Ground-state bootstrap of three coupled Kerr oscillators with two-photon driving

Bosonic modes a, b and c have, with no cut-off on the number of quanta,
  H = a†²a² − 3a†a + 2b†²b² + b†b − 2(b†² + b²) + 2c†²c² − c†c − 3(c†² + c²) − 0.5(a†b†c + c†ab) − 0.5b†c†bc.
Bound its lowest eigenvalue E₀ on both sides.

Bounds, including derived ones, are rounded outwards (lower ones down, upper ones up). Widths, growth factors and percentages come from the printed numbers.

Means are taken in a ground state, averaged over (b, c) → (−b, −c), (a, c) → (−a, −c) and complex conjugation, so they are real. The equations of motion are
  [a, H] = 2a†a² − 0.5b†c − 3a
  [b, H] = 4b†b² − 0.5c†bc − 0.5a†c − 4b† + b
  [c, H] = −0.5b†bc + 4c†c² − 0.5ab − 6c† − c
Stationarity, ⟨[O, H]⟩ = 0, gives
  O = a²: 4⟨a†a³⟩ − ⟨b†ac⟩ − 4⟨a²⟩ = 0
  O = b²: 8⟨b†b³⟩ − ⟨c†b²c⟩ − ⟨b†c†a⟩ + 6⟨b²⟩ − 8⟨b†b⟩ − 4 = 0
  O = c²: −⟨b†bc²⟩ + 8⟨c†c³⟩ − ⟨abc⟩ + 2⟨c²⟩ − 12⟨c†c⟩ − 6 = 0
  O = c†ab: 2⟨a†c†a²b⟩ + 4.5⟨b†c†ab²⟩ − 4.5⟨c†²abc⟩ + 0.5⟨a†b†ab⟩ − 0.5⟨a†c†ac⟩ − 0.5⟨b†c†bc⟩ + 6⟨abc⟩ − ⟨c†ab⟩ − 4⟨b†c†a⟩ − 0.5⟨c†c⟩ = 0
No operator lowers the ground energy, so ⟨O†[H, O]⟩ ≥ 0:
  O = a: −2⟨a†²a²⟩ + 0.5⟨c†ab⟩ + 3⟨a†a⟩ ≥ 0
  O = a†: 2⟨a†²a²⟩ − 0.5⟨c†ab⟩ + ⟨a†a⟩ − 3 ≥ 0
  O = b: −4⟨b†²b²⟩ + 0.5⟨b†c†bc⟩ + 0.5⟨c†ab⟩ + 4⟨b²⟩ − ⟨b†b⟩ ≥ 0
  O = b†: 4⟨b†²b²⟩ − 0.5⟨b†c†bc⟩ − 0.5⟨c†ab⟩ − 4⟨b²⟩ + 9⟨b†b⟩ − 0.5⟨c†c⟩ + 1 ≥ 0
  O = a†a: 0.5⟨c†ab⟩ ≥ 0
  O = a†b: 2⟨a†²b†a²b⟩ − 4⟨a†b†²ab²⟩ + 0.5⟨a†b†c†abc⟩ + 0.5⟨a†c†a²b⟩ − 0.5⟨b†c†ab²⟩ + 4⟨a†ab²⟩ − 4⟨b†²b²⟩ + 0.5⟨b†c†bc⟩ + ⟨c†ab⟩ + 4⟨b²⟩ − 4⟨b†b⟩ ≥ 0

With squares only, the optimum has ⟨(a†a − 2)(a†a − 3)⟩ = −0.17, which no whole number of quanta allows. Imposing the sign of such products, near the mean numbers that diagonalization gives for the Kerr modes and their total, closes 5.0% of its distance from the best upper bound found below.

By themselves, squares O†O with O above degree 2 add nothing, since their leading terms can't cancel. They count in the rows that impose both ⟨O†O⟩ ≥ 0 and ⟨O†[H, O]⟩ ≥ 0, which do not use the products. The table has the least and greatest ⟨H⟩ that the constraints allow, for all O up to a degree, from exactly checked semidefinite duals. The width between them is relative to 1.47, the best upper bound's gain over the best coherent state, whose energy is about −12.161.

constraints | free moments | lower | upper | width | seconds
squares only | 34 | −14.763 | none | — | 0.06
squares and such products | 34 | −14.706 | none | — | 0.2
both, degree 2 | 63 | −14.763 | −5.31 | 6.4 | 0.2
both, degree 3 | 220 | −13.91 | −11.73 | 1.5 | 8

A trial state with 18 oscillator states a mode gives E₀ ≤ −13.63. With constraints left out at degree 3, each bound's distance from the opposite end of the best interval, [−13.91, −13.63], grows by the factor in brackets:

restriction | lower | upper
O above degree 2 only annihilates | −14.75 (×4.0) | −8.08 (×2.7)
O above degree 2 has at most one creation operator | −14.16 (×1.9) | −8.69 (×2.4)
no O above degree 2 mixes modes | −14.64 (×3.6) | −10.12 (×1.7)
⟨O†[H, O]⟩ ≥ 0 only to degree 2, stationarity kept | −13.92 (×1.0) | −8.83 (×2.3)
⟨O†O⟩ only to degree 2 | −14.76 (×4.0) | −9.45 (×2.0)

With ⟨H⟩ at most the trial state's energy, the constraints bound other means, beside uncertified values.

mean of | certified at degree 3 | an optimum with squares only
a†a | [1.82, 2.56] | 2.28
b†b | [0.98, 1.48] | 1.51
c†c | [2.02, 2.25] | 2.26
a†²a² | [1.7, 4.3] | 2.95
a†² + a² | [0.1, 2.3] | 0.90
a†b†ab | [2.1, 3.7] | 3.45

The best coherent state, rounded to a = −1.3, b = 1.1 and c = −1.4, gives E₀ ≤ −12.140. The ratio ⟨a†²a²⟩/⟨a†a⟩² is in [0.2, 1.3], which doesn't decide between bunching and antibunching.